Two-electron density-matrix bounds for C₃HNO (SMILES O=C=NC#C) with C3–H at 1.5 Å, (8e, 8o)

The model geometry is planar Cs, with these bond lengths in Å: C1–O 1.15; C1–N 1.21; C2–N 1.27; C2–C3 1.21; C3–H 1.04. Angles: O–C1–N 180°, N–C2–C3 180°, C2–C3–H 180°, C2–N–C1 160°. From there C3–H is set to 1.5 Å, the pieces moving rigidly. H is the Coulomb Hamiltonian of 8 electrons in the 8 natural orbitals of a ¹A′ CASSCF/6-31G solution, with 13 inner orbitals (11 a′, 2 a″) kept full. This finite model is defined by its integrals in double precision, and its lower bounds say nothing about the continuum.

Orbitals (Cs labels; main atomic weights):
1 (a′): σ(C2–C3); C3 2s 28%, C2 2p 26%, C2 2s 25%
2 (a″): π(C2–C3); C3 2p 51%, C2 2p 46%
3 (a′): in-plane π(C2–C3); C3 2p 51%, C2 2p 46%
4 (a′): σ(C3–H); H 1s 42%, C3 2p 34%
5 (a′): σ*(C3–H); H 1s 55%, C3 2s 27%
6 (a′): in-plane π*(C2–C3); C3 2p 48%, C2 2p 46%
7 (a″): π*(C2–C3); C3 2p 48%, C2 2p 46%
8 (a′): σ*(C2–C3); C2 2s 45%, C3 2p 28%

The determinant Φ with occupations |22220000⟩ lies at −243.2049 hartree. E is H's lowest singlet eigenvalue, in millihartree (mEh) from there, and −E will be called the correlation energy. How closely does each positivity condition bound E, and what does it forbid?

Energy bounds are rounded outwards (lower ones down, upper ones up). The gaps and percentages that follow come from the printed numbers, and are rounded down where marked ≥.

⟨H⟩ is linear in the one- and two-electron density matrices (the moments), so its minimum under conditions that every state obeys is a lower bound, here certified in interval arithmetic. The minimizing moments are called the optimum. With annihilators a, occupations n = a†a and their total N, ⟨B†B⟩ ≥ 0 for any linear combination B of monomials aa (D), a†a† (Q) or a†a (G). For aaa (T1) or a†aa (T2), the three-electron terms cancel in ⟨B†B + BB†⟩ ≥ 0. The moments are spin-invariant, and obey the sum rules ⟨X(N − 8)⟩ = ⟨XS_z⟩ = 0 for X = 1 or a†a. So the 8 electrons form 10 singlet and 18 triplet pairs, as do the 8 holes. The 616 distinct moments fill blocks of these sizes.
operators | A′ | A″
D, Q, spin 0 | 24 | 12
D, Q, spin 1 | 16 | 12
G, spin 0 | 40 | 24
G, spin 1 | 40 | 24
T1, spin 1/2 | 94 | 74
T1, spin 3/2 | 26 | 30
T2, spin 1/2 | 288 | 224
T2, spin 3/2 | 120 | 104

H couples Φ by V = 163 mEh to a function with occupations |22202000⟩ that lies Δ = 910 above it, so those two alone reach about Δ/2 − √(V² + Δ²/4) = −28. Full CI (924 ¹A′ functions) gives a state Ψ with the leading weights |22220000⟩ 0.895, |22202000⟩ 0.026, |21120110⟩ 0.018, |22020200⟩ 0.015, |20220020⟩ 0.015, |12120101⟩ 0.0045 and occupations 1.981, 1.934, 1.933, 1.931, 0.072, 0.066, 0.066, 0.018. Ψ proves E ≤ −149.482 and is numerically exact, so a lower bound's gap to that is its own slack. Among cheaper upper bounds, CISD (87 functions) gives −136.6, CISDT (299 functions) gives −137.1 and CISDTQ (625 functions) gives −148.99.

In the ladder, Pauli caps each spin orbital at one electron. An eigenvalue is the least value of a condition's mean square over B with coefficients of norm 1, and the last column has those below −10⁻⁵ of the next two conditions, at each optimum.
conditions | E ≥ | gap | gap over −E | seconds | eigenvalues
D | −4510 | 4360.518 | 2917% | 0.1 | Q −2.9, G −12
D+Pauli | −2740 | 2590.518 | 1733% | 0.1 | Q −1.0, G −5.1
DQ | −896 | 746.518 | 499% | 0.1 | G −2.0, T1 −0.35
DG | −174.1 | 24.618 | 16% | 0.2 | Q −0.065, T1 −0.062
DQG | −167.14 | 17.658 | 12% | 0.2 | T1 −0.011, T2 −0.014
DQG+T1 | −156.02 | 6.538 | 4.4% | 0.6 | T2 −0.0028
DQG+T2 | −150.569 | 1.087 | 0.73% | 4.0 | –
DQG+T1+T2 | −150.569 | 1.087 | 0.73% | 4.2 | –

D alone lets orbital 4 [σ(C3–H)] hold 3.90 electrons, and Pauli closes 41% of the D gap.

The D+Pauli optimum violates Q, for example on orbital 4 [σ(C3–H)]. For B = a†₄↑a†₄↓, B†B = (1−n₄↑)(1−n₄↓) = 1 − n₄↑ − n₄↓ + n₄↑n₄↓ has the mean 0.029 in Ψ, but −0.865 in that optimum. In all, Q closes 71% of the D+Pauli gap. Imposing this inequality alone gives E ≥ −2583, or 8.5% of the gain from Q.

The DQ optimum violates G, for example on orbitals 1 [σ(C2–C3)] and 4 [σ(C3–H)]. For B = a†₁↑a₄↓, B†B = (1−n₁↑)n₄↓ = n₄↓ − n₁↑n₄↓ has the mean 0.009 in Ψ, but −0.210 in that optimum. In all, G closes 98% of the DQ gap. Imposing this inequality alone gives E ≥ −894, or 0.3% of the gain from G. All of G on these 2 orbitals gives E ≥ −891, or 0.7% of that gain.

The DG optimum violates Q, for example on orbitals 2 [π(C2–C3)], 3 [in-plane π(C2–C3)] and 6 [in-plane π*(C2–C3)]. Take B₁ = a†₆↑a†₆↓, B₂ = a†₃↑a†₃↓ and B₃ = a†₂↑a†₂↓.
rounded mean of | Ψ | DG
B₁†B₁ = (1−n₆↑)(1−n₆↓) = 1 − n₆↑ − n₆↓ + n₆↑n₆↓ | 0.952 | 0.949
B₂†B₂ = (1−n₃↑)(1−n₃↓) = 1 − n₃↑ − n₃↓ + n₃↑n₃↓ | 0.018 | 0.017
B₃†B₃ = (1−n₂↑)(1−n₂↓) = 1 − n₂↑ − n₂↓ + n₂↑n₂↓ | 0.018 | 0.017
B₁†B₂ = a₆↓a₆↑a†₃↑a†₃↓ = a†₃↑a†₃↓a₆↓a₆↑ | −0.126 | −0.145
B₁†B₃ = a₆↓a₆↑a†₂↑a†₂↓ = a†₂↑a†₂↓a₆↓a₆↑ | −0.013 | −0.015
B₂†B₃ = a₃↓a₃↑a†₂↑a†₂↓ = a†₂↑a†₂↓a₃↓a₃↑ | 0.004 | −0.021
For B = B₁ + 4B₂ + 3B₃, the last column gives ⟨B†B⟩ = 0.949 + 16×0.017 + 9×0.017 − 8×0.145 − 6×0.015 − 24×0.021 = −0.380, against 0.412 in Ψ. In all, Q closes 28% of the DG gap. Imposing this 3×3 block alone gives E ≥ −173.4, or 10% of the gain from Q. All of Q on these 3 orbitals gives E ≥ −173.4, or 10% of that gain.

The DQG optimum violates T1, for example on orbitals 4 [σ(C3–H)], 5 [σ*(C3–H)] and 7 [π*(C2–C3)]. For B = a₇↑a₅↑a₄↓ (braces are anticommutators), {B†, B} = n₄↓n₅↑n₇↑ + (1−n₄↓)(1−n₅↑)(1−n₇↑) = 1 − n₄↓ − n₅↑ − n₇↑ + n₄↓n₅↑ + n₄↓n₇↑ + n₅↑n₇↑ has the mean 0.002 in Ψ, but −0.002 in that optimum. In all, T1 closes 63% of the DQG gap. Imposing this inequality alone gives E ≥ −167.10, or 0.4% of the gain from T1. All of T1 on these 3 orbitals gives E ≥ −166.85, or 2.6% of that gain.

The DQG optimum violates T2, for example on orbitals 3 [in-plane π(C2–C3)], 4 [σ(C3–H)], 5 [σ*(C3–H)] and 6 [in-plane π*(C2–C3)]. Take B₁ = a†₃↓a₆↑a₄↑ and B₂ = a†₄↓a₅↑a₄↑.
rounded mean of | Ψ | DQG
{B₁†, B₁} = (1−n₃↓)n₄↑n₆↑ + n₃↓(1−n₄↑)(1−n₆↑) = n₃↓ − n₃↓n₄↑ − n₃↓n₆↑ + n₄↑n₆↑ | 0.0490 | 0.0440
{B₂†, B₂} = n₄↑(1−n₄↓)n₅↑ + (1−n₄↑)n₄↓(1−n₅↑) | 0.0055 | 0.0024
{B₁†, B₂} = −[n₄↑ + (1−n₄↑)]a†₄↓a†₆↑a₅↑a₃↓ = −a†₄↓a†₆↑a₅↑a₃↓ | 0.0110 | 0.0161
In the last column the cross term's size exceeds the Cauchy–Schwarz limit √(0.0440×0.0024) = 0.0103. For B = B₁ − 2B₂, ⟨B†B + BB†⟩ = 0.0440 + 4×0.0024 − 4×0.0161 = −0.0108, against 0.0270 in Ψ. In all, T2 closes 94% of the DQG gap. Imposing this 2×2 block alone gives E ≥ −166.96, or 1.1% of the gain from T2. All of T2 on these 4 orbitals gives E ≥ −166.26, or 5.3% of that gain.

The DQG+T1 optimum violates T2, for example on orbitals 2 [π(C2–C3)], 3 [in-plane π(C2–C3)], 5 [σ*(C3–H)], 6 [in-plane π*(C2–C3)], 7 [π*(C2–C3)] and 8 [σ*(C2–C3)]. Take B₁ = a†₃↓a₆↑a₂↑, B₂ = a†₆↓a₇↑a₆↑, B₃ = a†₈↓a₈↑a₇↑ and B₄ = a†₅↓a₇↑a₅↑, with {B₁†, B₃} = {B₁†, B₄} = 0.
rounded mean of | Ψ | DQG+T1
{B₁†, B₁} = n₂↑(1−n₃↓)n₆↑ + (1−n₂↑)n₃↓(1−n₆↑) = n₃↓ − n₂↑n₃↓ + n₂↑n₆↑ − n₃↓n₆↑ | 0.03952 | 0.04466
{B₂†, B₂} = n₆↑(1−n₆↓)n₇↑ + (1−n₆↑)n₆↓(1−n₇↑) | 0.00978 | 0.01054
{B₃†, B₃} = n₇↑n₈↑(1−n₈↓) + (1−n₇↑)(1−n₈↑)n₈↓ | 0.00473 | 0.00440
{B₄†, B₄} = n₅↑(1−n₅↓)n₇↑ + (1−n₅↑)n₅↓(1−n₇↑) | 0.00419 | 0.00357
{B₁†, B₂} = −[n₆↑ + (1−n₆↑)]a†₂↑a†₆↓a₇↑a₃↓ = −a†₂↑a†₆↓a₇↑a₃↓ | 0.01282 | 0.01444
{B₂†, B₃} = −[n₇↑ + (1−n₇↑)]a†₆↑a†₈↓a₈↑a₆↓ = −a†₆↑a†₈↓a₈↑a₆↓ | 0.00192 | 0.00241
{B₂†, B₄} = [n₇↑ + (1−n₇↑)]a†₅↓a†₆↑a₆↓a₅↑ = a†₅↓a†₆↑a₆↓a₅↑ | −0.00286 | −0.00391
{B₃†, B₄} = −[n₇↑ + (1−n₇↑)]a†₅↓a†₈↑a₈↓a₅↑ = −a†₅↓a†₈↑a₈↓a₅↑ | 0.00077 | 0.00095
For B = B₁ − 3B₂ + 2B₃ − 3B₄, the last column gives ⟨B†B + BB†⟩ = 0.04466 + 9×0.01054 + 4×0.00440 + 9×0.00357 − 6×0.01444 − 12×0.00241 − 18×0.00391 − 12×0.00095 = −0.00809, against 0.02349 in Ψ. In all, T2 closes 83% of the DQG+T1 gap. Imposing this 4×4 block alone gives E ≥ −156.00, or 0.4% of the gain from T2. All of T2 on these 6 orbitals gives E ≥ −155.93, or 1.7% of that gain.

The optima's moments, here and above, are uncertified. In this selection, n with no arrow counts both spins, and S is an orbital's spin.
rounded mean of | Ψ | DQG+T1+T2 | DQG+T1 | DQG | DQ
n₁ | 1.981 | 1.980 | 1.979 | 1.977 | 1.642
n₂ | 1.934 | 1.932 | 1.926 | 1.921 | 1.641
n₃ | 1.933 | 1.932 | 1.925 | 1.920 | 1.641
n₄ | 1.931 | 1.930 | 1.927 | 1.923 | 1.640
n₅ | 0.072 | 0.073 | 0.079 | 0.083 | 0.360
n₆, n₇ | 0.066 | 0.068 | 0.072 | 0.077 | 0.359
n₈ | 0.018 | 0.018 | 0.020 | 0.022 | 0.358
a†₅↑a†₅↓a₄↓a₄↑ | −0.164 | −0.164 | −0.168 | −0.171 | −0.116
a†₆↑a†₆↓a₃↓a₃↑ | −0.126 | −0.128 | −0.131 | −0.130 | −0.478
a†₇↑a†₇↓a₂↓a₂↑ | −0.126 | −0.127 | −0.131 | −0.129 | −0.478
S₂·S₇ | −0.013 | −0.013 | −0.014 | −0.014 | 0.063
S₃·S₆ | −0.013 | −0.013 | −0.014 | −0.014 | 0.063

So −150.569 ≤ E ≤ −149.482. CISD provably holds at least 136.6/167.14 ≥ 81.7% of the correlation energy by DQG, and 136.6/150.569 ≥ 90.7% by DQG+T1+T2.